Band bottom of a hexagonal array of quantum dots with plane group p31m

A particle in the infinite continuum has H = −∇²/(4π²) + V. The cell is spanned by two unit vectors 120° apart. With centres in fractional coordinates, V = −2.5 in discs of radius 0.06 centred at (0, 0.45), (0.45, 0) and (0.55, 0.55); V = −5 in discs of radius 0.09 centred at (0, 0.8), (0.2, 0.2) and (0.8, 0); and V = 0 elsewhere. Bound its least energy E₀.

Bounds are rounded outwards (lower ones down, upper ones up), and each term in a sum's upper bound is rounded up. Percentage widths come from the printed numbers.

The discs fill f = 3×π×0.06²/(√3/2) ≈ 0.03918 and 3×π×0.09²/(√3/2) ≈ 0.08815 of the cell. So ⟨V⟩ ≈ −0.5387, its variance is σ² ≈ 2.158, and −5 ≤ E₀ ≤ −0.538. Wave vectors are listed in the reciprocal basis, so exp(2πi G·r) is periodic for integers G = (h, j), and |G|² = (4/3)[h² + hj + j²]. The ground state is periodic, and every wave but the constant has kinetic energy t = |G|² ≥ 4/3. Temple's bound fails, since 4/3 − 5 doesn't exceed ⟨V⟩. Capping all those t at 4/3 lowers H to 4/3 + V minus 4/3 times the projector on the constant. So E is a lower bound if 4/3 + V − E is positive, with harmonic mean at least 4/3. At E = −3.823 that mean is 1/(0.03918/(4/3 + 1.323) + 0.08815/(4/3 − 1.177) + 0.87267/(4/3 + 3.823)) ≈ 1.3372.

The Fourier coefficients are V(G) = Σ V f F S, where F = 2J₁(x)/x at x = 2π|G| × radius, and S is the mean of exp(−2πi G·r) over the centres. Let w sum |V(G)|² over a set of equivalent G, so that by Parseval the w total σ². Off the constant, H ≥ t − 5, so by the Schur complement any E below −11/3 with Σ w/(t − 5 − E) ≤ ⟨V⟩ − E is a lower bound. Try E = −3.744, with F and w calculated from unrounded values:

G | count | t | x | F | S | w | w/(t − 1.256) ≤
(1, 0) | 6 | 4/3 | 0.44, 0.65 | 0.976, 0.948 | −0.301, 0.539 | 0.23170 | 2.9962
(1, 1) | 6 | 4 | 0.75, 1.13 | 0.931, 0.848 | −0.364 − 0.402i, −0.064 + 0.438i | 0.11657 | 0.0425
(2, 0) | 6 | 16/3 | 0.87, 1.31 | 0.908, 0.801 | 0.873, −0.206 | 0.000142 | 0.0001
(2, 1) | 12 | 28/3 | 1.15, 1.73 | 0.843, 0.671 | −0.243 + 0.363i, −0.436 + 0.709i | 0.95459 | 0.1182
(3, 0) | 6 | 12 | 1.31, 1.96 | 0.801, 0.591 | −0.059, −0.206 | 0.02037 | 0.0019
(2, 2) | 6 | 16 | 1.51, 2.26 | 0.741, 0.483 | 0.642 + 0.075i, −0.436 + 0.709i | 0.15959 | 0.0109
(3, 1) | 12 | 52/3 | 1.57, 2.35 | 0.722, 0.450 | −0.410 − 0.690i, −0.064 + 0.438i | 0.03820 | 0.0024
(4, 0) | 6 | 64/3 | 1.74, 2.61 | 0.666, 0.358 | 0.539, 0.539 | 0.08680 | 0.0044

The remaining 0.550, or 25% of σ², has t ≥ 76/3 and adds at most 0.0229. The total, 3.1995, is under ⟨V⟩ − E ≥ 3.2053, so E₀ ≥ −3.744, which beats −3.823.

Now keep all waves below t = Λ, and write [g] for a function's matrix in them. Schur's bound subtracts ([V²] − [V]²)/(Λ − 5 − E) from [V]. Capping the kinetic energy at Λ replaces [V] by [1/(Λ + V − E)]⁻¹ − Λ + E, since a positive g is at least [1/g]⁻¹. Either way, E is a lower bound if t plus that matrix has no eigenvalue below E.

waves | Λ | Ritz (upper) | Schur | capped | width/(⟨V⟩ − E₀) | time
1 | 4/3 | −0.53 | −4.25 | −3.83 | 581% | 5 ms
7 | 4 | −0.72 | −2.88 | −2.31 | 280% | 7 ms
19 | 28/3 | −0.78 | −1.48 | −1.34 | 99% | 6 ms
73 | 28 | −1.086 | −1.151 | −1.142 | 9.9% | 20 ms
199 | 76 | −1.101 | −1.116 | −1.115 | 2.5% | 0.1 s
595 | 676/3 | −1.1062 | −1.1086 | −1.1086 | 0.42% | 2.2 s

So −1.1086 ≤ E₀ ≤ −1.1062. The table's percentages take ⟨V⟩ − E₀ as 0.5675. From 73 waves on, the width falls about as Λ^−1.5. The Ritz state has kinetic energy 0.76, and 1.1% and 37% of its weight in the two sets of discs, which fill 3.9% and 8.8%.

Second-order perturbation theory has Σw/t ≈ 0.17378 + 0.02914 + 0.00003 + 0.10228 + 0.00170 + 0.00997 + 0.00220 + 0.00407, plus at most 0.0218. Its energy, in [−0.884, −0.861], is provably too high.

At other strengths:

V scaled by | ⟨V⟩ | capped, one wave | E₀ from 199 waves
−1 | 0.539 | 0.129 | [0.3375, 0.3398]
0.25 | −0.135 | −0.362 | [−0.1590, −0.1585]
1 | −0.539 | −3.823 | [−1.115, −1.101]
4 | −2.155 | −18.793 | [−11.41, −11.18]